Stability against breakup of a biexciton with hole masses 2 and 1 and electron mass 5 in a plane

Four point charges move in a continuous plane, with H = Σ pᵢ²/2mᵢ + Σᵢ<ⱼ qᵢqⱼ/rᵢⱼ and ħ = 1. Particles 1 to 4 have charges −1, −1, +1, +1 and masses 5, 5, 2, 1. E is the bottom of the spectrum, at zero total momentum, with identical particles symmetric in space. Labels such as 13 name groups of particles. Is there a bound state, and by how much?

All bounds are rounded outwards (lower ones down, upper ones up), with T and the required −V rounded up. Percentages come from the printed numbers and, except the first trial function's, are rounded down.

By the HVZ theorem the continuum starts at the lowest breakup into two fragments. A trial energy proves binding only against lower bounds on those. A fragment with no attraction counts as 0, and a pair with attraction −g/r and ν = 1/mᵢ + 1/mⱼ has −2g²/ν. Triples are bounded below by a verified local energy (Barta) or by their pairs. Upper bounds come from Gaussians or from their own breakups. Rounded outwards:
13, 23: g = 1, ν = 0.7, energy [−2.8572, −2.8571]
14, 24: g = 1, ν = 1.2, energy [−1.6667, −1.6666]
123: [−3.3002, −3.2757], at least 14% below its pair 13
124: [−1.9795, −1.9627], at least 17% below its pair 14
134, 234: [−2.8732, −2.8616], at least 0.15% below its pair 13

The breakups, up to symmetry, are:
fragments | their charges | energy
13 + 24 | 0, 0 | [−4.5239, −4.5237]
123 + 4 | −1, +1 | [−3.3002, −3.2757]
134 + 2 | +1, −1 | [−2.8732, −2.8616]
124 + 3 | −1, +1 | [−1.9795, −1.9627]
12 + 34 | −2, +2 | 0
The lowest is 13 + 24.

A first trial function is exp(−Σ aᵢⱼrᵢⱼ²), with a₁₃ = a₂₃ = 1.4, a₁₄ = a₂₄ = 0.44 and the rest zero. Its kinetic energy is Σaν ≈ (2 × 1.4 × 0.7 + 2 × 0.44 × 1.2) ≈ 3.02. Each ⟨1/r⟩ is √(2π/Ω), where Ω is the pair's resistance in a network of conductances aᵢⱼ: Ω₁₂ = 1.087, Ω₁₃ = Ω₂₃ = 0.6289, Ω₁₄ = Ω₂₄ = 1.408, Ω₃₄ = 1.494. The potential energy is 2.404 − 2 × 3.161 − 2 × 2.112 + 2.051 ≈ −6.09. The total, about −3.07, is 32% short of −4.5239.

Sums of such Gaussians, symmetrized and with every aᵢⱼ locally optimized as a random search adds terms, under a growing cap on their widths, give in ball arithmetic the upper bounds U. Margins are relative, and rounded down.
Gaussians | U | margin below −4.5239 | seconds
1 | −3.71 | −18.0% | 0.02
3 | −4.53 | 0.134% | 0.08
8 | −4.92 | 8.75% | 0.3
20 | −5.0296 | 11.1% | 0.8
60 | −5.0530 | 11.6% | 2.2
200 | −5.0550 | 11.7% | 8.7

U first passes −4.5239 with three Gaussians. The system is bound, by at least 0.531. A separate splitting of H into triples gives E ≥ −5.972, so the binding energy is at most 1.45.

In the last trial state (⟨1/r⟩ is rounded so as to raise the energy, and ⟨r⟩ is uncertified):
pairs | qᵢqⱼ | ⟨1/r⟩ | ⟨r⟩ | ⟨r⟩ of the pair alone
12 | +1 | 2.1203 | 0.677 | –
13, 23 | −1 | 4.2868 | 0.501 | 0.350
14, 24 | −1 | 2.7871 | 0.698 | 0.600
34 | +1 | 1.9177 | 0.830 | –
Its potential energy is thus V ≤ −10.109, and its kinetic energy is found to be T ≤ 3.4172/m₁ + 3.4172/m₂ + 4.3734/m₃ + 1.5015/m₄. For other masses the same state, best dilated, gives E ≤ −V²/(4T). That proves binding if it's below each breakup whose fragments don't have opposite charges, since a 1/r tail binds any that do. For example:
change | T | E ≤ | those breakups ≥ | verdict
m₁ × 0.8 | 5.2260 | −4.888 | −4.458 (14 + 23) | bound
m₁ × 1.25 | 4.9184 | −5.194 | −4.697 (13 + 24) | bound
m₃ × 0.8 | 5.6018 | −4.560 | −4.091 (13 + 24) | bound
m₃ × 1.25 | 4.6178 | −5.532 | −5.000 (13 + 24) | bound
m₄ × 0.8 | 5.4305 | −4.704 | −4.237 (13 + 24) | bound
m₄ × 1.25 | 4.7548 | −5.373 | −4.858 (13 + 24) | bound
m₁ and m₂ × 0.8 | 5.3968 | −4.733 | −4.267 (13 + 24) | bound
m₁ and m₂ × 1.25 | 4.7818 | −5.342 | −4.755 (13 + 24) | bound
At the original masses it's enough that −V ≥ 9.5643 > √(4 × 5.0551 × 4.5239). The repulsions add up to at most 4.038 and can only raise thresholds, so they could all be 13% stronger.